Checking a proposed bound for the XYZ model on a triangle

Each site has a spin ½ with Pauli matrices X, Y, Z, and a string is a product of these. A bound on the lowest eigenvalue E₀ is claimed by adding the numbered lines. Is the proof sound, and is the claim true?
  (a) H = −X₁X₂ − X₁X₃ − 4X₂X₃ − 2Y₁Y₂ − 2Y₁Y₃ − 4Y₂Y₃ + Z₁Z₂ + Z₁Z₃ + Z₂Z₃
    (1) Z₁Z₂ + Z₁Z₃ + Z₂Z₃ ≥ −1, as the strings commute, and their product keeps the three terms from all being negative
    (2) −X₁X₂ ≥ −1
    (3) −2Y₁Y₂ − 4X₂X₃ − 2Y₁Y₃ ≥ −2√6, as these anticommute
    (4) −X₁X₃ − 4Y₂Y₃ ≥ −√17, as these anticommute
    Claim: E₀ ≥ −2 − 2√6 − √17
  (b) H = −4X₁X₂ − 4X₁X₃ − 4X₂X₃ − Y₁Y₂ − Y₁Y₃ − Y₂Y₃ + 3Z₁Z₂ + 3Z₁Z₃ + 3Z₂Z₃
    (1) 3Z₁Z₂ + 3Z₁Z₃ + 3Z₂Z₃ ≥ −3, as one term is frustrated
    (2) −Y₁Y₃ ≥ −1
    (3) −Y₁Y₂ − 4X₂X₃ ≥ −√17, as these anticommute
    (4) −4X₁X₃ − Y₂Y₃ ≥ −√17, as these anticommute
    Claim: E₀ ≥ −4 − 2√17
  (c) H = −2X₁X₂ − 2X₁X₃ − 2X₂X₃ − 4Y₁Y₂ − 4Y₁Y₃ − 4Y₂Y₃ + 3Z₁Z₂ + 3Z₁Z₃ + 3Z₂Z₃
    (1) −2X₁X₂ − 2X₁X₃ − 2X₂X₃ ≥ −2, as one term is frustrated
    (2) 3Z₁Z₂ + 3Z₁Z₃ + 3Z₂Z₃ ≥ −3, as one term is frustrated
    (3) −4Y₁Y₂ ≥ −4
    (4) −4Y₁Y₃ ≥ −4
    (5) −4Y₂Y₃ ≥ −4
    Claim: E₀ ≥ −17

Proved bounds are rounded outwards (lower ones down, upper ones up). Percentages come from the rounded numbers as printed.

(a) Line by line:
(1) (Z₁Z₂)(Z₁Z₃) = Z₂Z₃, so when the first two terms are negative the third is positive. The cheapest term to give up leaves −1.
(2) (−X₁X₂)² = 1, so the minimum is −1.
(3) Y₁Y₂ and Y₁Y₃ commute, and leave the cross term 2(−2Y₁Y₂)(−2Y₁Y₃) = 8Y₂Y₃. The square is 24 + 8Y₂Y₃, so the minimum is −4√2, not −2√6.
(4) (−X₁X₃ − 4Y₂Y₃)² = 17, so the minimum is −√17.
The left sides add up to H. With line (3) corrected, the argument proves only E₀ ≥ −1 − 1 − 4√2 − √17 = −2 − 4√2 − √17 ≥ −11.7800, against the claimed −2 − 2√6 − √17 ≈ −11.0221.

For an upper bound, take the state (unnormalized, with Z = 1 on ↑):
  |↑↑↑⟩ + 7|↑↑↓⟩ + 7|↑↓↑⟩ − 4|↑↓↓⟩ + 4|↓↑↑⟩ − 6|↓↑↓⟩ − 6|↓↓↑⟩ − |↓↓↓⟩ on sites 1, 2 and 3, with ⟨X₁X₂⟩ = ⟨X₁X₃⟩ = 13/34, ⟨Y₁Y₂⟩ = ⟨Y₁Y₃⟩ = 65/102, ⟨Z₁Z₂⟩ = ⟨Z₁Z₃⟩ = −5/34, ⟨X₂X₃⟩ = 77/102, ⟨Y₂Y₃⟩ = 31/34, ⟨Z₂Z₃⟩ = −2/3
This gives ⟨H⟩ = −13/34 − 13/34 − 4·(77/102) − 2·(65/102) − 2·(65/102) − 4·(31/34) − 5/34 − 5/34 − 2/3 = −186/17 ≤ −10.9411. That does not contradict the claim.

On any set of mutually anticommuting strings P, Σ⟨P⟩² ≤ 1, because the operator Σ⟨P⟩P has the mean Σ⟨P⟩² and squares to that same number. These inequalities can be added with weights. The weighted sets
  7 × {X₂X₃, Y₁Y₂, Z₁Z₃}
  3 × {X₁X₂, Y₁Y₃, Z₂Z₃}
  4 × {X₂X₃, Y₁Y₃, Z₁Z₂}
  3 × {X₁X₂, Y₂Y₃, Z₁Z₃}
  6 × {X₁X₃, Y₂Y₃, Z₁Z₂}
add up to 6⟨X₁X₂⟩² + 6⟨X₁X₃⟩² + 11⟨X₂X₃⟩² + 7⟨Y₁Y₂⟩² + 7⟨Y₁Y₃⟩² + 9⟨Y₂Y₃⟩² + 10⟨Z₁Z₂⟩² + 10⟨Z₁Z₃⟩² + 3⟨Z₂Z₃⟩² ≤ 23. By Cauchy–Schwarz, with each squared coupling divided by its coefficient in that sum,
  ⟨H⟩² ≤ 23·(1/6 + 1/6 + 16/11 + 4/7 + 4/7 + 16/9 + 1/10 + 1/10 + 1/3) = 417749/3465,
so E₀ ≥ −10.9801. The claim is true, though its proof was not sound.

Hence −10.9801 ≤ E₀ ≤ −10.9411, a gap of 0.36% of the trial energy's depth below the spectrum's mean (at 0). Numerically (uncertified) E₀ ≈ −10.9520, so the lower bound has 72% of the slack.

(b) Line by line:
(1) (Z₁Z₂)(Z₁Z₃) = Z₂Z₃, so when the first two terms are negative the third is positive. The cheapest term to give up leaves −3.
(2) (−Y₁Y₃)² = 1, so the minimum is −1.
(3) (−Y₁Y₂ − 4X₂X₃)² = 17, so the minimum is −√17.
(4) (−4X₁X₃ − Y₂Y₃)² = 17, so the minimum is −√17.
The left sides add up to H − (−4X₁X₂), not to H. With the missing term bounded by its size, the argument proves only E₀ ≥ −3 − 1 − √17 − √17 − 4 = −8 − 2√17 ≥ −16.2463, against the claimed −4 − 2√17 ≈ −12.2462.

For an upper bound, take the state:
  |↑↑↑⟩ − 5|↑↑↓⟩ − 5|↑↓↑⟩ + 3|↑↓↓⟩ − 5|↓↑↑⟩ + 3|↓↑↓⟩ + 3|↓↓↑⟩ − 2|↓↓↓⟩ on sites 1, 2 and 3, with ⟨X₁X₂⟩ = ⟨X₁X₃⟩ = ⟨X₂X₃⟩ = 94/107, ⟨Y₁Y₂⟩ = ⟨Y₁Y₃⟩ = ⟨Y₂Y₃⟩ = 42/107, ⟨Z₁Z₂⟩ = ⟨Z₁Z₃⟩ = ⟨Z₂Z₃⟩ = −29/107
This gives ⟨H⟩ = −4·(94/107) − 4·(94/107) − 4·(94/107) − 42/107 − 42/107 − 42/107 + 3·(−29/107) + 3·(−29/107) + 3·(−29/107) = −1515/107 ≤ −14.1588. That is below the claimed bound, so the claim is false.

Hence −16.2463 ≤ E₀ ≤ −14.1588, a gap of 15% of the trial energy's depth below the spectrum's mean (at 0). Numerically E₀ ≈ −14.1655, so the lower bound has over 99% of the slack.

(c) Line by line:
(1) (−X₁X₂)(−X₁X₃) = X₂X₃, so when the first two terms are negative the third is negative too. The least value is −6, not −2.
(2) (Z₁Z₂)(Z₁Z₃) = Z₂Z₃, so when the first two terms are negative the third is positive. The cheapest term to give up leaves −3.
(3) (−4Y₁Y₂)² = 16, so the minimum is −4.
(4) (−4Y₁Y₃)² = 16, so the minimum is −4.
(5) (−4Y₂Y₃)² = 16, so the minimum is −4.
The left sides add up to H. With line (1) corrected, the argument proves only E₀ ≥ −6 − 3 − 4 − 4 − 4 = −21, against the claimed −17.

For an upper bound, take the state:
  |↑↑↑⟩ − 4|↑↓↓⟩ − 4|↓↑↓⟩ − 4|↓↓↑⟩ on sites 1, 2 and 3, with ⟨X₁X₂⟩ = ⟨X₁X₃⟩ = ⟨X₂X₃⟩ = 24/49, ⟨Y₁Y₂⟩ = ⟨Y₁Y₃⟩ = ⟨Y₂Y₃⟩ = 40/49, ⟨Z₁Z₂⟩ = ⟨Z₁Z₃⟩ = ⟨Z₂Z₃⟩ = −15/49
This gives ⟨H⟩ = −2·(24/49) − 2·(24/49) − 2·(24/49) − 4·(40/49) − 4·(40/49) − 4·(40/49) + 3·(−15/49) + 3·(−15/49) + 3·(−15/49) = −759/49 ≤ −15.4897. That does not contradict the claim.

The weighted sets
  1 × {X₂X₃, Y₁Y₂, Z₁Z₃}
  1 × {X₁X₂, Y₁Y₃, Z₂Z₃}
  1 × {X₁X₃, Y₂Y₃, Z₁Z₂}
add up to ⟨X₁X₂⟩² + ⟨X₁X₃⟩² + ⟨X₂X₃⟩² + ⟨Y₁Y₂⟩² + ⟨Y₁Y₃⟩² + ⟨Y₂Y₃⟩² + ⟨Z₁Z₂⟩² + ⟨Z₁Z₃⟩² + ⟨Z₂Z₃⟩² ≤ 3. By Cauchy–Schwarz,
  ⟨H⟩² ≤ 3·(4 + 4 + 4 + 16 + 16 + 16 + 9 + 9 + 9) = 261,
so E₀ ≥ −3√29 ≥ −16.1555. The claim is true, though its proof was not sound.

Hence −16.1555 ≤ E₀ ≤ −15.4897, a gap of 4.3% of the trial energy's depth below the spectrum's mean (at 0). Numerically E₀ ≈ −15.4900, so the lower bound has over 99% of the slack.